# Turning a rounded numerical certificate into a proof: one C–S σ bond and one lone pair of sulfine

Sulfine (CH₂OS, SMILES C=S=O). Bond lengths in Å: C–S 1.63. We keep 4 electrons in 3 atom-centred combinations of RHF/cc-pVDZ orbitals, and freeze the other 28. They are 1 = sp(C→S), 2 = sp(S→C), 3 = p(O).

H = Σ h_pq E_pq + ½ Σ (pq|rs) (E_pq E_rs − δ_qr E_ps), where E_pq = a†_p↑ a_q↑ + a†_p↓ a_q↓. It is defined by these rounded integrals, in units of 5 millihartree, with h_pq = h_qp and (pq|rs) = (qp|rs) = (rs|pq). Any others are zero.
h11 = −327, h22 = −333, h33 = −350, h12 = −101, h13 = 7, h23 = −21
(11|11) = 158, (11|22) = 93, (11|33) = 48, (22|22) = 125, (22|33) = 65, (33|33) = 151
(12|12) = 4, (23|23) = 1
(11|12) = 8, (11|23) = −3, (22|12) = 9, (22|13) = −2, (22|23) = −3, (33|12) = −1, (33|13) = 3, (33|23) = 1
(12|23) = −1

Proved bounds are rounded outwards, and the gaps between them come from the printed numbers. Means, estimates and other approximate numbers below are rounded one at a time, so a list of them can miss its exact total in the last digit, and one that shows as zero may just be small.

Let E be the lowest energy of 4 electrons with total spin 0. A numerical solver can find a sum of squares that nearly equals H − L, but its output is inexact, so it proves nothing as it stands. The aim is to repair it while giving up as little of L as possible. We keep very few digits here, so that the cost of each step shows.

## A trial state

H is small enough to diagonalize numerically, so we use the ground state and its energy to choose a short trial state, allowing up to nine configurations and 30 determinants in all. For an upper bound, mix these configurations, where |↑↓2⟩ means a†_1↑ a†_2↓ a†_3↑ a†_3↓ acting on the vacuum, and so on:
φ1 = |↑↓2⟩ − |↓↑2⟩
φ2 = |202⟩
φ3 = |022⟩
φ4 = |↑2↓⟩ − |↓2↑⟩
φ5 = |2↑↓⟩ − |2↓↑⟩
φ6 = |220⟩
The determinant |↑↓2⟩ has the energy −327 − 333 − 2·350 + 151 + 93 + 2·48 + 2·65 − 1 = −891. By the Slater–Condon rules, the lower triangle of ⟨φi|H + 891|φj⟩ is
φ1: 8
φ2: −190, 38
φ3: −188, 4, 59
φ4: 52, 2, 14, 64
φ5: −20, −52, 0, 170, 112
φ6: 0, 1, 0, 8, −60, 218
Take ψ = 50 φ1 + 48 φ2 + 41 φ3 − 13 φ4 + 13 φ5 + 2 φ6. Then ⟨ψ|H + 891|ψ⟩ = −1666429 and ⟨ψ|ψ⟩ = 9665, so E ≤ −891 − 1666429/9665 ≤ −1063.41.

## The solver's answer

Let e_pqrs = E_pq E_rs − δ_qr E_ps, n_p = E_pp and T_pq = E_pq + E_qp, with numbers in place of subscripts, as in e1123, let N count the electrons, and let S² be the square of their total spin. P_pp = a_p↓ a_p↑ and P_pq = a_q↓ a_p↑ + a_p↓ a_q↑ remove singlet pairs. R_pq = (√2 a_q↑ a_p↑, a_q↓ a_p↑ + a_q↑ a_p↓, √2 a_q↓ a_p↓) removes a triplet pair. S_pq = ½ a_p† σ a_q, with σ the Pauli matrices, is a spin vector. Products of vectors are summed over their components. We give the solver a small penalty, refined over three runs, that favours using fewer operators. Here we let the solver use only one-electron operators and the adjoints of the P and R. The solver says that H − L ≈ Σ G_XY X†Y + Z, with L = −1063.44, where
Z = (N − 4)(−205.3 + 94.9 n1 + 101.1 n2 − 21.2 n3 + T12 + 6.3 T13 − 7.7 T23) + 31.8 S²
vanishes on the states in question. G should be positive semidefinite, which would make the first part a sum of squares. It has these blocks, shown by their lower triangles.

Block 1:
P11†: 0.4
P22†: 0.2, 0.1
P33†: 9.8, 5.2, 240
P12†: 0.3, 0.2, 7.3, 0.2
P13†: −0.1, −0.1, −3.2, −0.1, 0
P23†: 0.5, 0.3, 12.5, 0.4, −0.2, 0.6

Block 2:
n1: 29.4
E12: −25.6, 22.9
E13: 7, −5.9, 2.2
E21: 20.7, −18.2, 3.9, 16.8
n2: −25.9, 22.6, −6.4, −17.8, 22.9
E23: 6.3, −5.4, 2.1, 3.3, −5.8, 2
E31: −4, 4.5, −4.5, 5.1, 5.2, −5.1, 33.4
E32: −6, 1.5, −3.2, −1.7, 5.6, −2.5, −0.7, 30.3
n3: −0.9, 1.3, 0.1, −1.2, 0.7, 0.1, −0.4, −3.7, 0.6

Block 3:
S11: 28.8
S12: −35.3, 51.4
S13: 8.8, −11.2, 2.7
S21: 19.9, −26.8, 5.8, 37.9
S22: −18.2, 34.3, −5.8, −38.3, 50.4
S23: 4.2, −6.6, 1.3, 9.1, −10.2, 2.3
S31: 3.5, 6, 0.5, 0.5, 12, −1, 13.6
S32: −0.8, 2.9, −0.3, −1.7, 4, −0.6, 2.4, 0.5
S33: −0.2, 0.2, −0.1, 0.5, −0.6, 0.1, −0.2, 0, 0

## What is wrong with it

First, the identity isn't exact. To find the error ε = H − L − Z − Σ G X†Y, put everything in normal order, using
P_pr†P_qs = e_pqrs + e_psrq, halved for each P with two equal indices
E_qp†E_rs = e_pqrs + δ_qr E_ps
S_qp†S_rs = ¾ δ_qr E_ps − ¼ e_pqrs − ½ e_psrq
The adjoints of P and R give the same two-electron terms, along with one-electron terms and constants from their commutators. An operator and its adjoint have the same mean in a real state, so we count them together. For example, here are a few coefficients in H, less those in Z and in each block that has them:
e1233: −2 − 2 + 0.4 − 0.2 + 4.05 = 0.25
e1333: 6 − 12.6 + 6.4 + 0.6 − 0.45 = −0.05
e2222: 62.5 − 77.25 − 0.05 − 22.9 + 37.8 = 0.1
e2223: −6 + 15.4 − 0.6 + 0.4 − 9.3 = −0.1
e2333: 2 + 15.4 − 25 + 7.2 + 0.15 = −0.25
Altogether,
ε = 0.14 − 0.075 E11 − 0.4 E12 − 0.35 E13 − 0.175 E22 + 0.1 E23 − 0.1 E33 − 0.05 e1111 + 0.1 e1112 + 0.05 e1113 + 0.05 e1122 + 0.05 e1133 − 0.1 e1213 + 0.025 e1221 − 0.2 e1223 − 0.15 e1231 − 0.05 e1232 + 0.25 e1233 − 0.05 e1313 + 0.1 e1322 + 0.05 e1323 + 0.075 e1331 + 0.15 e1332 − 0.05 e1333 + 0.1 e2222 − 0.1 e2223 + 0.1 e2233 − 0.1 e2323 − 0.25 e2333 − 0.05 e3333

Second, an optimal G has eigenvalues at zero, and rounding pushes some of them below it. The blocks' lowest eigenvalues, rounded down and checked exactly, are −0.086, −0.063 and −0.116.

## The crudest repair

The mean of each E is at most 2 in size, and that of each e at most 4. Adding up the sizes of the coefficients gives ε ≥ 0.14 − 2·1.2 − 4·2.25 = −11.26. A block whose lowest eigenvalue is −η is at least −η Σ X†X, and each X†X is at most its largest eigenvalue:
block 1: Σ X†X ≤ 1 + 1 + 1 + 2 + 2 + 2 = 9
block 2: Σ X†X ≤ 4 + 2 + 2 + 2 + 4 + 2 + 2 + 2 + 4 = 24
block 3: Σ X†X ≤ 0.75 + 1.5 + 1.5 + 1.5 + 0.75 + 1.5 + 1.5 + 1.5 + 0.75 = 11.25
So E ≥ −1063.44 − 11.26 − 9·0.086 − 24·0.063 − 11.25·0.116 = −1078.291.

## Using the number of pairs

That allows every term of ε to be as bad as the limits of 2 and 4 permit, all at once, although its mean in ψ is only about −0.15. A better way is to treat ε like a Hamiltonian. For a fixed number of particles it is a constant plus a sum over pairs, with its one-particle part shared among each particle's partners. So it is at least that constant, plus the number of singlet pairs times the lowest singlet eigenvalue of that two-particle matrix, and the same for triplets. Here the electrons form 3 singlet and 3 triplet pairs, and the 2 holes 1 and 0. With the eigenvalues rounded down,
by electrons, ε ≥ 0.14 − 3·0.343 − 3·0.179 = −1.426
by holes, ε ≥ 0.04 − 0.449 = −0.409

The same method applies to the sum of the terms −η Σ X†X, whose mean in ψ is about −1.24. By electrons, it is at least −0.774 − 3·0.252 + 3·0.056 = −1.362. By holes, it is at least −0.756 − 0.52 = −1.276. So E ≥ −1063.44 − 0.409 − 1.276 = −1065.125.

## Letting the pair blocks absorb the errors

An error only matters in the directions where G is nearly zero. Elsewhere G can absorb it for nothing. The blocks of P and R are themselves a two-particle matrix for electrons, and those of their adjoints are one for holes. So add ε, and the terms −η Σ X†X of all the other blocks, to one of these before taking its lowest eigenvalues.
With block 1, by holes, the sum is at least −0.716 − 0.812 = −1.528.
So E ≥ −1063.44 − 1.528 = −1064.968.

## Raising only the cheap diagonal entries

Adding η to every diagonal entry of a block costs η times the mean of Σ X†X. It may be cheaper to raise only the entries that its negative directions need, and among those to prefer an X†X with a small mean in ψ.
In block 2 the means are about 1.65, 1.42, 0.94, 1.55, 1.39, 1.06, 0.11, 0.11 and 3.79. Adding 0.02 for E12, 0.1 for E13, 0.07 for E21, 0.09 for n2, 0.07 for E23 and 0.03 for n3 makes it positive.
In block 3 the means are about 0.41, 0.29, 0.65, 0.38, 0.41, 0.75, 0.03, 0.03 and 0.05. Adding 0.11 for S11, 0.09 for S13, 0.02 for S23, 0.03 for S31, 0.2 for S32 and 0.16 for S33 makes it positive.
With these in place of the terms in η, the sum by holes is at least −0.44 − 0.545 = −0.985. So E ≥ −1063.44 − 0.985 = −1064.425.

## Writing out the squares instead

Another way to make a block positive is to write it as explicit squares. Complete the square on its largest diagonal entry, round the coefficients, and repeat until only rounding errors are left. Squares are positive however they are rounded, and what is left of the block joins ε.
block 2: 33.4|E31 − 0.12 n1 + 0.13 E12 − 0.13 E13 + 0.15 E21 + 0.16 n2 − 0.15 E23 − 0.02 E32 − 0.01 n3|² + 30.3|E32 − 0.2 n1 + 0.05 E12 − 0.11 E13 − 0.05 E21 + 0.19 n2 − 0.09 E23 − 0.12 n3|² + 27.7|n1 − 0.89 E12 + 0.21 E13 + 0.76 E21 − 0.87 n2 + 0.19 E23 − 0.06 n3|² + 0.32|E12 + 0.03 E13 − 0.12 E21 + 0.53 n2 + 0.23 E23 + 0.14 n3|²
block 3: 51.4|S12 − 0.69 S11 − 0.22 S13 − 0.52 S21 + 0.67 S22 − 0.13 S23 + 0.12 S31 + 0.06 S32|² + 27.3|S22 + 0.2 S11 + 0.07 S13 − 0.75 S21 − 0.21 S23 + 0.29 S31 + 0.07 S32 − 0.02 S33|² + 10.6|S31 + 0.58 S11 + 0.12 S13 + 0.91 S21 + 0.14 S23 + 0.14 S32|²
With no terms in η, the sum by holes is then at least −0.446032 − 0.916 = −1.362032. So E ≥ −1063.44 − 1.362032 = −1064.802032.

## What each repair costs

| repair | loss from L, in millihartree |
| --- | --- |
| adding up the sizes | 74.3 |
| counting pairs | 8.43 |
| absorbing the errors | 7.64 |
| raising only the cheap entries | 4.92 |
| writing out the squares | 6.81 |

## Result

So, rounding outwards, −1064.43 ≤ E ≤ −1063.41 is proved for this Hamiltonian. The window is 1.02 wide (about 5.1 millihartree). Diagonalizing in floating point gives E ≈ −1063.43, which isn't part of the proof.

# The same method for one C–S σ bond and one lone pair of sulfine with its C–S bond stretched to 1.85 Å

Sulfine (CH₂OS, SMILES C=S=O), with its C–S bond stretched from 1.63 to 1.85 Å. We keep 4 electrons in 3 atom-centred combinations of RHF/cc-pVDZ orbitals, and freeze the other 28. They are 1 = sp(C→S), 2 = sp(S→C), 3 = p(O).

H = Σ h_pq E_pq + ½ Σ (pq|rs) (E_pq E_rs − δ_qr E_ps), where E_pq = a†_p↑ a_q↑ + a†_p↓ a_q↓. It is defined by these rounded integrals, in units of 5 millihartree, with h_pq = h_qp and (pq|rs) = (qp|rs) = (rs|pq). Any others are zero.
h11 = −301, h22 = −322, h33 = −345, h12 = −70, h13 = 4, h23 = −22
(11|11) = 149, (11|22) = 82, (11|33) = 45, (22|22) = 119, (22|33) = 65, (33|33) = 151
(12|12) = 3, (23|23) = 1
(11|12) = 5, (11|13) = 1, (11|23) = −3, (22|12) = 6, (22|13) = −1, (22|23) = −2, (33|12) = −1, (33|13) = 2, (33|23) = 1
(12|23) = −1

Let E be the lowest energy of 4 electrons with total spin 0.

## A trial state

H is small enough to diagonalize numerically, so we use the ground state and its energy to choose a short trial state, allowing up to nine configurations and 30 determinants in all. For an upper bound, mix these configurations, where |↑↓2⟩ means a†_1↑ a†_2↓ a†_3↑ a†_3↓ acting on the vacuum, and so on:
φ1 = |↑↓2⟩ − |↓↑2⟩
φ2 = |202⟩
φ3 = |022⟩
φ4 = |↑2↓⟩ − |↓2↑⟩
φ5 = |2↑↓⟩ − |2↓↑⟩
φ6 = |220⟩
The determinant |↑↓2⟩ has the energy −301 − 322 − 2·345 + 151 + 82 + 2·45 + 2·65 − 1 = −861. By the Slater–Condon rules, the lower triangle of ⟨φi|H + 861|φj⟩ is
φ1: 6
φ2: −134, 49
φ3: −132, 3, 55
φ4: 52, 2, 10, 50
φ5: −16, −54, 0, 120, 116
φ6: 0, 1, 0, 8, −60, 205
Take ψ = 50 φ1 + 44 φ2 + 38 φ3 − 17 φ4 + 15 φ5 + 3 φ6. Then ⟨ψ|H + 861|ψ⟩ = −1116233 and ⟨ψ|ψ⟩ = 9417, so E ≤ −861 − 1116233/9417 ≤ −979.53.

## The solver's answer

Here we let the solver use only one-electron operators and the adjoints of the P and R. The solver says that H − L ≈ Σ G_XY X†Y + Z, with L = −979.55, where
Z = (N − 4)(−188.1 + 76.9 n1 + 67.6 n2 + 4.9 n3 + 2.7 T12 + 6.3 T13 − 4.4 T23) + 18.7 S²
vanishes on the states in question. G should be positive semidefinite, which would make the first part a sum of squares. It has these blocks, shown by their lower triangles.

Block 1:
P11†: 1.7
P22†: 0.7, 0.3
P33†: 16.9, 6.7, 166.5
P12†: 1, 0.4, 9.9, 0.6
P13†: −0.5, −0.2, −4.8, −0.3, 0.1
P23†: 1, 0.4, 9.9, 0.6, −0.3, 0.6

Block 2:
R12†: 9.3
R13†: −0.4, 0
R23†: −0.7, 0, 0.1

Block 3:
n1: 24.9
E12: −20.3, 16.7
E13: 6.2, −5, 2.2
E21: 18, −14.7, 3.2, 16.1
n2: −20.3, 16.4, −5.5, −14.3, 17.2
E23: 5.6, −4.4, 2.1, 2.5, −5.1, 2.2
E31: 1.3, −0.8, −3.1, 10.2, −0.4, −3.8, 27.6
E32: 1.4, −2.4, −1.4, 2, 2.1, −1.9, 0.1, 17
n3: −2.6, 2.4, −0.2, −2.2, 1.2, 0.1, −0.4, −4.6, 1.4

Block 4:
S11: 18.9
S12: −23, 28.7
S13: 8.9, −10.4, 4.5
S21: 18.1, −21.1, 9.4, 27.9
S22: −11.7, 15.3, −4.8, −16.4, 15.3
S23: 5.3, −6.2, 2.8, 8.6, −5.1, 2.6
S31: 7.6, −4.8, 7.1, 16.3, 3.6, 4.8, 40.5
S32: 2.4, −2.5, 1.5, 4, −1.5, 1.2, 4.5, 0.7
S33: 0, −0.2, −0.1, 0.3, −0.8, 0.1, −1.2, −0.1, 0.1

## What is wrong with it

First, the identity isn't exact. To find the error ε = H − L − Z − Σ G X†Y, put everything in normal order, using
P_pr†P_qs = e_pqrs + e_psrq, halved for each P with two equal indices
R_pr†R_qs = e_pqrs − e_psrq
For example, here are a few coefficients in H, less those in Z and in each block that has them:
e1221: 3 + 18.7 − 0.6 + 9.3 − 32.8 + 2.45 = 0.05
e1233: −2 − 5.4 + 0.6 − 0.4 + 7.35 = 0.15
e1322: −2 − 12.6 − 1.2 − 1.4 + 11.8 + 5.5 = 0.1
e2223: −4 + 8.8 − 0.8 + 6 − 9.9 = 0.1
e2332: 1 + 18.7 − 0.6 + 0.1 − 19.2 + 0.025 = 0.025
Altogether,
ε = −0.35 − 0.25 E12 − 0.45 E13 + 0.15 E22 + 0.075 E33 + 0.05 e1111 − 0.15 e1112 + 0.15 e1113 − 0.05 e1123 + 0.15 e1133 + 0.05 e1212 + 0.1 e1213 + 0.05 e1221 − 0.05 e1222 − 0.15 e1223 + 0.05 e1231 − 0.1 e1232 + 0.15 e1233 − 0.05 e1313 + 0.1 e1322 + 0.05 e1323 + 0.05 e1331 − 0.05 e1332 + 0.25 e1333 + 0.05 e2222 + 0.1 e2223 − 0.1 e2323 + 0.025 e2332 + 0.05 e3333

Second, an optimal G has eigenvalues at zero, and rounding pushes some of them below it. The blocks' lowest eigenvalues, rounded down and checked exactly, are −0.051, −0.029, −0.109 and −0.103.

## The crudest repair

Adding up the sizes of the coefficients gives ε ≥ −0.35 − 2·0.925 − 4·2.125 = −10.7. A block whose lowest eigenvalue is −η is at least −η Σ X†X, and each X†X is at most its largest eigenvalue:
block 1: Σ X†X ≤ 1 + 1 + 1 + 2 + 2 + 2 = 9
block 2: Σ X†X ≤ 6 + 6 + 6 = 18
block 3: Σ X†X ≤ 4 + 2 + 2 + 2 + 4 + 2 + 2 + 2 + 4 = 24
block 4: Σ X†X ≤ 0.75 + 1.5 + 1.5 + 1.5 + 0.75 + 1.5 + 1.5 + 1.5 + 0.75 = 11.25
So E ≥ −979.55 − 10.7 − 9·0.051 − 18·0.029 − 24·0.109 − 11.25·0.103 = −995.00575.

## Using the number of pairs

That allows every term of ε to be as bad as the limits of 2 and 4 permit, all at once, although its mean in ψ is only about 0.20. A better way is to treat ε like a Hamiltonian. Here the electrons form 3 singlet and 3 triplet pairs, and the 2 holes 1 and 0. With the eigenvalues rounded down,
by electrons, ε ≥ −0.35 − 3·0.073 − 3·0.033 = −0.668
by holes, ε ≥ 0.75 − 0.836 = −0.086

The same method applies to the sum of the terms −η Σ X†X, whose mean in ψ is about −1.70. By electrons, it is at least −0.981 − 3·0.32 + 3·0.057 = −1.77. By holes, it is at least −1.308 − 0.411 = −1.719. So E ≥ −979.55 − 0.086 − 1.719 = −981.355.

## Letting the pair blocks absorb the errors

The blocks of P and R are themselves a two-particle matrix for electrons, and those of their adjoints are one for holes. So add ε, and the terms −η Σ X†X of all the other blocks, to one of these before taking its lowest eigenvalues.
With blocks 1 and 2, by holes, the sum is at least −0.558 − 1.061 = −1.619.
So E ≥ −979.55 − 1.619 = −981.169.

## Raising only the cheap diagonal entries

In block 3 the means are about 1.61, 1.43, 0.96, 1.52, 1.44, 1.04, 0.17, 0.16 and 3.67. Adding 0.02 for n1, 0.07 for E12, 0.1 for E13, 0.14 for E21, 0.08 for n2, 0.11 for E23, 0.02 for E32 and 0.13 for n3 makes it positive.
In block 4 the means are about 0.44, 0.28, 0.63, 0.34, 0.43, 0.71, 0.04, 0.05 and 0.08. Adding 0.1 for S13, 0.11 for S21, 0.12 for S23, 0.16 for S32 and 0.09 for S33 makes it positive.
With these in place of the terms in η, the sum by holes is at least −0.17 − 1 = −1.17. So E ≥ −979.55 − 1.17 = −980.72.

## Writing out the squares instead

block 3: 27.6|E31 + 0.05 n1 − 0.03 E12 − 0.11 E13 + 0.37 E21 − 0.01 n2 − 0.14 E23 − 0.01 n3|² + 24.8|n1 − 0.82 E12 + 0.26 E13 + 0.7 E21 − 0.82 n2 + 0.23 E23 + 0.06 E32 − 0.1 n3|² + 16.9|E32 − 0.07 E12 − 0.11 E13 + 0.06 E21 + 0.2 n2 − 0.13 E23 − 0.26 n3|²
block 4: 40.5|S31 + 0.19 S11 − 0.12 S12 + 0.18 S13 + 0.4 S21 + 0.09 S22 + 0.12 S23 + 0.11 S32 − 0.03 S33|² + 28.1|S12 − 0.79 S11 − 0.34 S13 − 0.68 S21 + 0.56 S22 − 0.2 S23 − 0.07 S32 − 0.01 S33|² + 8.43|S21 − 0.01 S11 − 0.85 S22 + 0.34 S23 + 0.1 S32 + 0.07 S33|²
With no terms in η, the sum by holes is then at least 0.1724 − 1.141 = −0.9686. So E ≥ −979.55 − 0.9686 = −980.5186.

## What each repair costs

| repair | loss from L, in millihartree |
| --- | --- |
| adding up the sizes | 77.3 |
| counting pairs | 9.03 |
| absorbing the errors | 8.10 |
| raising only the cheap entries | 5.85 |
| writing out the squares | 4.84 |

## Result

So, rounding outwards, −980.52 ≤ E ≤ −979.53 is proved for this Hamiltonian. The window is 0.99 wide (about 5.0 millihartree). Diagonalizing in floating point gives E ≈ −979.54, which isn't part of the proof.

# The same method for one S–O π bond and one lone pair of sulfine with its C–S bond stretched to 3.40 Å

Sulfine (CH₂OS, SMILES C=S=O), with its C–S bond stretched from 1.63 to 3.40 Å. Bond lengths in Å: S–O 1.46. We keep 4 electrons in 3 atom-centred combinations of RHF/cc-pVDZ orbitals, and freeze the other 28. They are 1 = sp(C), 2 = p(S), 3 = p(O).

H = Σ h_pq E_pq + ½ Σ (pq|rs) (E_pq E_rs − δ_qr E_ps), where E_pq = a†_p↑ a_q↑ + a†_p↓ a_q↓. It is defined by these rounded integrals, in units of 5 millihartree, with h_pq = h_qp and (pq|rs) = (qp|rs) = (rs|pq). Any others are zero.
h11 = −273, h22 = −226, h33 = −267, h12 = −6, h13 = 1, h23 = −25
(11|11) = 125, (11|22) = 38, (11|33) = 29, (22|22) = 99, (22|33) = 65, (33|33) = 157
(23|23) = 1
(11|12) = 1, (11|13) = 1, (22|12) = −2, (22|23) = 1, (33|12) = −1, (33|23) = −2

Let E be the lowest energy of 4 electrons with total spin 0.

## A trial state

H is small enough to diagonalize numerically, so we use the ground state and its energy to choose a short trial state, allowing up to nine configurations and 30 determinants in all. For an upper bound, mix these configurations, where |2↑↓⟩ means a†_1↑ a†_1↓ a†_2↑ a†_3↓ acting on the vacuum, and so on:
φ1 = |2↑↓⟩ − |2↓↑⟩
φ2 = |202⟩
φ3 = |220⟩
φ4 = |↑2↓⟩ − |↓2↑⟩
φ5 = |↑↓2⟩ − |↓↑2⟩
The determinant |2↑↓⟩ has the energy −2·273 − 226 − 267 + 125 + 2·38 + 2·29 + 65 = −715. By the Slater–Condon rules, the lower triangle of ⟨φi|H + 715|φj⟩ is
φ1: 2
φ2: −54, 33
φ3: −48, 1, 93
φ4: 16, 0, 4, 112
φ5: −4, −14, 0, 52, 128
Take ψ = 50 φ1 + 42 φ2 + 19 φ3 − 7 φ4 + 6 φ5. Then ⟨ψ|H + 715|ψ⟩ = −235611 and ⟨ψ|ψ⟩ = 7295, so E ≤ −715 − 235611/7295 ≤ −747.29.

## The solver's answer

Here we let the solver use only one-electron operators and the adjoints of the P and R. The solver says that H − L ≈ Σ G_XY X†Y + Z, with L = −747.32, where
Z = (N − 4)(−164.6 + 12 n1 + 39.5 n2 + 50.5 n3 + 0.2 T12 − 2.2 T13 − 1.1 T23) + 4.7 S²
vanishes on the states in question. G should be positive semidefinite, which would make the first part a sum of squares. It has these blocks, shown by their lower triangles.

Block 1:
P11†: 87.4
P22†: 0.2, 0
P33†: 0.3, 0, 0
P12†: −1.5, 0, 0, 0
P13†: 6.7, 0, 0, −0.1, 0.5
P23†: 1.1, 0, 0, 0, 0.1, 0

Block 2:
n1: 10.6
E12: 0.5, 4.7
E13: −2.9, 1.4, 2.9
E21: 2.2, −0.1, −1.3, 0.7
n2: −5.3, 1.1, 6, −2.8, 14.1
E23: −2.4, −0.4, −0.8, 0, −2.5, 1.8
E31: −0.7, −0.4, −0.5, 0.1, −1.2, 0.7, 0.3
E32: 4.5, 1.3, 2.5, −0.5, 7.4, −4.2, −1.6, 10.1
n3: −16, −2.7, −0.3, −1.7, −3.7, 7.4, 2.6, −16.6, 36

Block 3:
S11: 0.3
S12: 0.5, 0.9
S13: 0.3, 0.6, 0.4
S21: 0, 0, 0, 0
S22: 0.5, 0.8, 0.5, 0, 0.7
S23: −0.6, −1, −0.7, 0, −0.9, 1.2
S31: −0.4, −0.7, −0.5, 0, −0.6, 0.8, 0.5
S32: 3, 5.3, 3.4, −0.1, 4.7, −6.3, −4.1, 31.5
S33: −1.3, −2.3, −1.5, 0, −2, 2.7, 1.8, −13.7, 6

## What is wrong with it

First, the identity isn't exact.
For example, here are a few coefficients in H, less those in Z and in each block that has them:
e1112: 2 − 0.4 + 3 − 5.4 + 0.75 = −0.05
e1113: 2 + 4.4 − 13.4 + 7.2 − 0.15 = 0.05
e1133: 29 − 60.15 − 0.5 + 32 − 0.2 = 0.15
e1222: −4 − 0.4 + 3.4 + 1.2 = 0.2
e1233: −2 − 0.4 − 0.2 + 8.8 − 5.95 = 0.25
Altogether,
ε = 0.52 − 0.225 E11 − 0.4 E12 − 0.35 E13 − 0.15 E22 − 0.4 E23 − 0.325 E33 − 0.05 e1111 − 0.05 e1112 + 0.05 e1113 + 0.15 e1122 + 0.15 e1133 + 0.15 e1213 + 0.025 e1221 + 0.2 e1222 − 0.05 e1223 − 0.1 e1231 + 0.15 e1232 + 0.25 e1233 − 0.05 e1313 + 0.05 e1322 − 0.1 e1323 − 0.075 e1331 − 0.1 e1332 + 0.25 e1333 − 0.05 e2222 + 0.1 e2223 + 0.1 e2233 − 0.05 e2323 − 0.025 e2332 + 0.1 e2333 + 0.025 e3333

Second, an optimal G has eigenvalues at zero, and rounding pushes some of them below it. The blocks' lowest eigenvalues, rounded down and checked exactly, are −0.048, −0.09 and −0.13.

## The crudest repair

Adding up the sizes of the coefficients gives ε ≥ 0.52 − 2·1.85 − 4·2.45 = −12.98. A block whose lowest eigenvalue is −η is at least −η Σ X†X, and each X†X is at most its largest eigenvalue:
block 1: Σ X†X ≤ 1 + 1 + 1 + 2 + 2 + 2 = 9
block 2: Σ X†X ≤ 4 + 2 + 2 + 2 + 4 + 2 + 2 + 2 + 4 = 24
block 3: Σ X†X ≤ 0.75 + 1.5 + 1.5 + 1.5 + 0.75 + 1.5 + 1.5 + 1.5 + 0.75 = 11.25
So E ≥ −747.32 − 12.98 − 9·0.048 − 24·0.09 − 11.25·0.13 = −764.3545.

## Using the number of pairs

That allows every term of ε to be as bad as the limits of 2 and 4 permit, all at once, although its mean in ψ is only about 0.05. A better way is to treat ε like a Hamiltonian. Here the electrons form 3 singlet and 3 triplet pairs, and the 2 holes 1 and 0. With the eigenvalues rounded down,
by electrons, ε ≥ 0.52 − 3·0.377 − 3·0.113 = −0.95
by holes, ε ≥ 0.72 − 0.993 = −0.273

The same method applies to the sum of the terms −η Σ X†X, whose mean in ψ is about −1.55. By electrons, it is at least −0.432 − 3·0.36 − 3·0.034 = −1.614. By holes, it is at least −1.08 − 0.486 = −1.566. So E ≥ −747.32 − 0.273 − 1.566 = −749.159.

## Letting the pair blocks absorb the errors

The blocks of P and R are themselves a two-particle matrix for electrons, and those of their adjoints are one for holes. So add ε, and the terms −η Σ X†X of all the other blocks, to one of these before taking its lowest eigenvalues.
With block 1, by holes, the sum is at least −0.36 − 1.285 = −1.645.
So E ≥ −747.32 − 1.645 = −748.965.

## Raising only the cheap diagonal entries

In block 2 the means are about 3.93, 0.03, 0.04, 1.19, 0.95, 1.86, 0.81, 1.48 and 1.71. Adding 0.05 for n1, 0.15 for E13, 0.16 for E21, 0.08 for n2, 0.06 for E23, 0.05 for E31, 0.03 for E32 and 0.09 for n3 makes it positive.
In block 3 the means are about 0.02, 0.01, 0.01, 0.88, 0.52, 0.37, 0.59, 0.08 and 0.52. Adding 0.16 for S11, 0.04 for S12, 0.22 for S13, 0.05 for S21, 0.07 for S22, 0.16 for S23, 0.07 for S31 and 0.44 for S32 makes it positive.
With these in place of the terms in η, the sum by holes is at least −0.16 − 1.353 = −1.513. So E ≥ −747.32 − 1.513 = −748.833.

## Writing out the squares instead

block 2: 36|n3 − 0.44 n1 − 0.08 E12 − 0.01 E13 − 0.05 E21 − 0.1 n2 + 0.21 E23 + 0.07 E31 − 0.46 E32|² + 13.7|n2 − 0.5 n1 + 0.06 E12 + 0.43 E13 − 0.22 E21 − 0.13 E23 − 0.07 E31 + 0.42 E32|² + 4.42|E12 − 0.08 n1 + 0.23 E13 − 0.01 E21 + 0.07 E23 − 0.03 E31 − 0.08 E32|² + 0.18|n1 − 0.18 E13 − 0.58 E21 + 0.34 E23 − 0.46 E31 + 0.35 E32|²
block 3: 31.5|S32 + 0.1 S11 + 0.17 S12 + 0.11 S13 + 0.15 S22 − 0.2 S23 − 0.13 S31 − 0.43 S33|² + 0.18|S33 + 0.31 S11 + 0.02 S12 − 0.06 S13 + 0.18 S22 − 0.05 S23 + 0.22 S31|²
With no terms in η, the sum by holes is then at least −1.483552 − 0.93 = −2.413552. So E ≥ −747.32 − 2.413552 = −749.733552.

## What each repair costs

| repair | loss from L, in millihartree |
| --- | --- |
| adding up the sizes | 85.2 |
| counting pairs | 9.20 |
| absorbing the errors | 8.22 |
| raising only the cheap entries | 7.56 |
| writing out the squares | 12.1 |

## Result

So, rounding outwards, −748.84 ≤ E ≤ −747.29 is proved for this Hamiltonian. The window is 1.55 wide (about 7.8 millihartree). Diagonalizing in floating point gives E ≈ −747.31, which isn't part of the proof.